Testing eleven moments of three boson modes

The a are boson annihilation operators. Does any state have these means?
  (a) ⟨a₁†a₁⟩ = 0.62, ⟨a₂†a₂⟩ = 0.16, ⟨a₃†a₃⟩ = 0.62, ⟨a₃†²a₂⟩ = −0.18, ⟨a₃†a₂a₃⟩ = −0.08, ⟨a₂†a₂a₃²⟩ = −0.1, ⟨a₂†a₃†a₁⟩ = −0.2, ⟨a₂†²a₁a₃⟩ = 0.24, ⟨a₂†²a₃†a₁⟩ = −0.1, ⟨a₁†a₂†a₁a₂⟩ = 0, ⟨a₂†a₃†a₂a₃⟩ = 0.06
  (b) ⟨a₁†a₁⟩ = 0.46, ⟨a₂†a₂⟩ = 0.76, ⟨a₃†a₃⟩ = 0.44, ⟨a₃†²a₂⟩ = −0.2, ⟨a₃†a₂a₃⟩ = 0.08, ⟨a₂†a₂a₃²⟩ = 0.2, ⟨a₂†a₃†a₁⟩ = −0.16, ⟨a₂†²a₁a₃⟩ = 0.24, ⟨a₂†²a₃†a₁⟩ = −0.2, ⟨a₁†a₂†a₁a₂⟩ = 0.18, ⟨a₂†a₃†a₂a₃⟩ = 0.08
  (c) ⟨a₁†a₁⟩ = 0.06, ⟨a₂†a₂⟩ = 0.64, ⟨a₃†a₃⟩ = 0.2, ⟨a₃†²a₂⟩ = −0.2, ⟨a₃†a₂a₃⟩ = 0, ⟨a₂†a₂a₃²⟩ = 0.4, ⟨a₂†a₃†a₁⟩ = 0.1, ⟨a₂†²a₁a₃⟩ = −0.1, ⟨a₂†²a₃†a₁⟩ = 0, ⟨a₁†a₂†a₁a₂⟩ = 0.1, ⟨a₂†a₃†a₂a₃⟩ = 0.2
  (d) ⟨a₁†a₁⟩ = 0.16, ⟨a₂†a₂⟩ = 0.4, ⟨a₃†a₃⟩ = 0.62, ⟨a₃†²a₂⟩ = −0.2, ⟨a₃†a₂a₃⟩ = 0.12, ⟨a₂†a₂a₃²⟩ = 0.1, ⟨a₂†a₃†a₁⟩ = 0.24, ⟨a₂†²a₁a₃⟩ = −0.36, ⟨a₂†²a₃†a₁⟩ = 0, ⟨a₁†a₂†a₁a₂⟩ = 0.2, ⟨a₂†a₃†a₂a₃⟩ = 0.04

(a) For A = x₁·a₃ + x₂·a₂†a₁ + x₃·a₃†a₂ + x₄·a₂a₃ with real x, every state has ⟨A†A⟩ = xᵀMx ≥ 0. Here Mᵢⱼ is the real part of ⟨Oᵢ†Oⱼ⟩, for the operators O in A. The given means are real, so the adjoint of each operator has the same mean:
  M₁₁ = ⟨a₃†a₃⟩; M₁₂ = ⟨a₂†a₃†a₁⟩; M₁₃ = ⟨a₃†²a₂⟩; M₁₄ = ⟨a₃†a₂a₃⟩
  M₂₂ = ⟨a₁†a₁⟩ + ⟨a₁†a₂†a₁a₂⟩; M₂₃ = ⟨a₂†²a₁a₃⟩; M₂₄ = ⟨a₂†²a₃†a₁⟩
  M₃₃ = ⟨a₂†a₂⟩ + ⟨a₂†a₃†a₂a₃⟩; M₃₄ = ⟨a₂†a₂a₃²⟩
  M₄₄ = ⟨a₂†a₃†a₂a₃⟩
With the given numbers, M = [[0.62, −0.2, −0.18, −0.08], [−0.2, 0.62, 0.24, −0.1], [−0.18, 0.24, 0.22, −0.1], [−0.08, −0.1, −0.1, 0.06]]. No principal 2 × 2 minor is negative. Completing squares,
  50xᵀMx = (1/3)(−4x₁ − 5x₂ − 5x₃ + 3x₄)² + (1/24)(−47x₁ + 11x₂ + 8x₃)² + (3/376)(13x₁ + 47x₂)² − (3183/47)x₁².

The squared forms are independent, so a negative coefficient makes xᵀMx negative for some x, and no state has these means. For example, A = a₃ + 2a₂a₃ + 2a₃†a₂ demands 4⟨a₂†a₂⟩ + ⟨a₃†a₃⟩ + 4⟨a₃†a₂a₃⟩ + 4⟨a₃†²a₂⟩ + 8⟨a₂†a₂a₃²⟩ + 8⟨a₂†a₃†a₂a₃⟩ ≥ 0, but 4·0.16 + 0.62 + 4·(−0.08) + 4·(−0.18) + 8·(−0.1) + 8·0.06 = −0.1.

(b) With the given numbers, M = [[0.44, −0.16, −0.2, 0.08], [−0.16, 0.64, 0.24, −0.2], [−0.2, 0.24, 0.84, 0.2], [0.08, −0.2, 0.2, 0.08]]. Completing squares,
  25xᵀMx = (1/2)(2x₁ − 5x₂ + 5x₃ + 2x₄)² + (1/14)(2x₁ + 7x₂ + 37x₃)² + (1/427)(61x₁ − 107x₃)² − (7082/61)x₃².

No state has these means: A = a₂†a₁ + 2a₂a₃ − a₃†a₂ demands ⟨a₁†a₁⟩ + ⟨a₂†a₂⟩ − 2⟨a₂†²a₁a₃⟩ + 4⟨a₂†²a₃†a₁⟩ + ⟨a₁†a₂†a₁a₂⟩ − 4⟨a₂†a₂a₃²⟩ + 5⟨a₂†a₃†a₂a₃⟩ ≥ 0, but 0.46 + 0.76 − 2·0.24 + 4·(−0.2) + 0.18 − 4·0.2 + 5·0.08 = −0.28.

(c) With the given numbers, M = [[0.2, 0.1, −0.2, 0], [0.1, 0.16, −0.1, 0], [−0.2, −0.1, 0.84, 0.4], [0, 0, 0.4, 0.2]]. Completing squares,
  50xᵀMx = 10(2x₃ + x₄)² + (5/2)(2x₁ + x₂ − 2x₃)² + (11/2)x₂² − 8x₃².

No state has these means: A = a₃ − 2a₂a₃ + a₃†a₂ demands ⟨a₂†a₂⟩ + ⟨a₃†a₃⟩ − 4⟨a₃†a₂a₃⟩ + 2⟨a₃†²a₂⟩ − 4⟨a₂†a₂a₃²⟩ + 5⟨a₂†a₃†a₂a₃⟩ ≥ 0, but 0.64 + 0.2 + 2·(−0.2) − 4·0.4 + 5·0.2 = −0.16.

(d) With the given numbers, M = [[0.62, 0.24, −0.2, 0.12], [0.24, 0.36, −0.36, 0], [−0.2, −0.36, 0.44, 0.1], [0.12, 0, 0.1, 0.04]]. Completing squares,
  50xᵀMx = (1/2)(6x₁ + 5x₃ + 2x₄)² + 2(2x₁ + 3x₂ − 3x₃)² + (1/5)(5x₁ − 13x₃)² − (423/10)x₃².

No state has these means: A = a₂†a₁ − 2a₂a₃ + a₃†a₂ demands ⟨a₁†a₁⟩ + ⟨a₂†a₂⟩ + 2⟨a₂†²a₁a₃⟩ − 4⟨a₂†²a₃†a₁⟩ + ⟨a₁†a₂†a₁a₂⟩ − 4⟨a₂†a₂a₃²⟩ + 5⟨a₂†a₃†a₂a₃⟩ ≥ 0, but 0.16 + 0.4 + 2·(−0.36) + 0.2 − 4·0.1 + 5·0.04 = −0.16.